A Peierls distortion of the Kondo lattice model on the zigzag ladder at n = 3/2

Spin-½ electrons move on an infinite one-dimensional lattice with sites A and B in each cell. Each site i also has a localized spin ½, labelled i′. Each cell's bonds, with the far end's cell offset in brackets, are of two types:
  α (first neighbours): A–B, B–A(1), with t = 1
  β (second neighbours): A–A(1), B–B(1), with t = 0.5
Each site has four bonds.

  H = −Σ_bonds t T_ij + Σ_sites J_K S_i·S_i′,

with T_ij = Σ_σ (c†_iσ c_jσ + h.c.), n_i = n_i↑ + n_i↓ and S_i the spin at i. Here J_K = 1. There are n = 3/2 electrons per site, or 3 per cell, and e is the ground-state energy per site. A static distortion multiplies t by 1 + u on A–B, and by 1 − u on B–A(1), at an elastic cost Ku² per site, with |u| ≤ 1. For which K does the minimum of Φ = e(u) + Ku² provably lie at u ≠ 0, and where?

Bounds on e, Φ and |u| are rounded outwards (lower ones down, upper ones up), and the limits on K down. Gaps come from the printed numbers.

Lower bounds come from Anderson's argument. In a symmetry-averaged state equivalent terms have equal means, so one cell of H − μ Σ n_i has the same mean as any cluster operator h with the same total coefficient for each type of term. That mean is at least the lowest level of h over all particle numbers. All sites are equivalent. At u ≠ 0 only the symmetries that keep the distortion count, so some types split. The coefficients are optimized on the sites A0 B0 A1, and then on A0 B0 A1 B1 A2, there with T_ij and S_i·S_j allowed on further pairs, in 4 s a point. Sites are named by position, so B1 is site B of cell 1. Upper bounds are from matrix-product states of bond dimension up to 56. The gap between the two is given relative to the energy 0.548 that the undistorted trial state gains over uncorrelated sites, filled at random so as to minimize just the on-site terms. At u = 0 these have energy −0.375.

At u = 0, with sites numbered from 1 as listed, the coefficients on three sites, at μ = 1.936, round to
  h = −2(T_12 + T_23)/2 − T_13 + 1.333(S_1·S_1′ + S_3·S_3′)/2 + 0.667 S_2·S_2′ − 2.581(n_1 + n_3)/2 − 1.291 n_2.
With 0, 1, 2, … electrons the lowest levels are about 0.00, −3.60, −6.64, −7.47, −7.953, −7.953, −7.74. The proved minimum gives e ≥ [−7.9535 + 1.936 × 3]/2 ≥ −1.073.

At u = 0.5, the coefficients on three sites, at μ = 1.93, round to
  h = −1.5 T_12 − 0.5 T_23 − T_13 + 1.06 S_1·S_1′ + 0.66 S_2·S_2′ + 0.28 S_3·S_3′ − 2.11 n_1 − 1.2 n_2 − 0.55 n_3.
The levels are about 0.00, −4.14, −7.32, −7.93, −8.193, −8.193, −7.72. The proved minimum gives e ≥ [−8.1929 + 1.93 × 3]/2 ≥ −1.202.

The table's other lower bounds, including all those on 5 sites, come from separate certificates that are not shown. Unless stated otherwise, what follows uses the better lower bound in each row.
u | lower bound, 3 sites | lower bound, 5 sites | upper bound | gap
0 | −1.073 | −0.975 | −0.923 | 9.5%
0.1 | −1.078 | −0.980 | – | –
0.2 | −1.094 | −0.995 | −0.956 | 7.1%
0.3 | −1.119 | −1.021 | −0.989 | 5.8%
0.4 | −1.155 | −1.058 | −1.032 | 4.7%
0.5 | −1.202 | −1.108 | −1.082 | 4.7%
0.6 | −1.261 | −1.168 | −1.138 | 5.5%
0.8 | −1.423 | −1.309 | −1.264 | 8.2%
1 | −1.608 | −1.466 | – | –

The lattice distorts if some trial state has Φ below the lower bound at u = 0:
  u = 0.2: −0.956 is too high
  u = 0.3: (−0.975 + 0.989)/0.3² proves it for K < 0.155
  u = 0.4: (−0.975 + 1.032)/0.4² proves it for K < 0.356
  u = 0.5: (−0.975 + 1.082)/0.5² proves it for K < 0.428
  u = 0.6: (−0.975 + 1.138)/0.6² proves it for K < 0.452
  u = 0.8: (−0.975 + 1.264)/0.8² proves it for K < 0.451
So u ≠ 0 for every K < 0.452. The bound from three sites would reach K < 0.298. If the trial energy at u = 0 were exact, the limit would be 0.825.

A symmetry reverses u, and e is concave in u since H is linear in it. So between grid points e lies above the chords of the lower bounds. At K = 0.36 the best trial state has Φ ≤ −1.264 + 0.36 × 0.8² ≤ −1.033.
range of u | slope of the chord | Φ is at least | verdict
0 to 0.1 | −0.05 | −0.977 | excluded
0.1 to 0.2 | −0.15 | −0.981 | excluded
0.2 to 0.3 | −0.26 | −0.989 | excluded
0.3 to 0.4 | −0.37 | −1.001 | excluded
0.4 to 0.5 | −0.5 | −1.018 | excluded
0.5 to 0.6 | −0.6 | −1.039 | possible
0.6 to 0.8 | −0.705 | −1.079 | possible
0.8 to 1 | −0.785 | −1.106 | possible
Solving for the crossings, and rounding outwards, leaves 0.56 ≤ |u| ≤ 1.

At K = 0.25, u = 0.8 gives Φ ≤ −1.104, which leaves 0.66 ≤ |u| ≤ 1. At K = 0.7, u = 0.2 gives Φ ≤ −0.928, which leaves |u| ≤ 0.54. At K = 2, u = 0 gives Φ ≤ −0.923, which leaves |u| ≤ 0.19.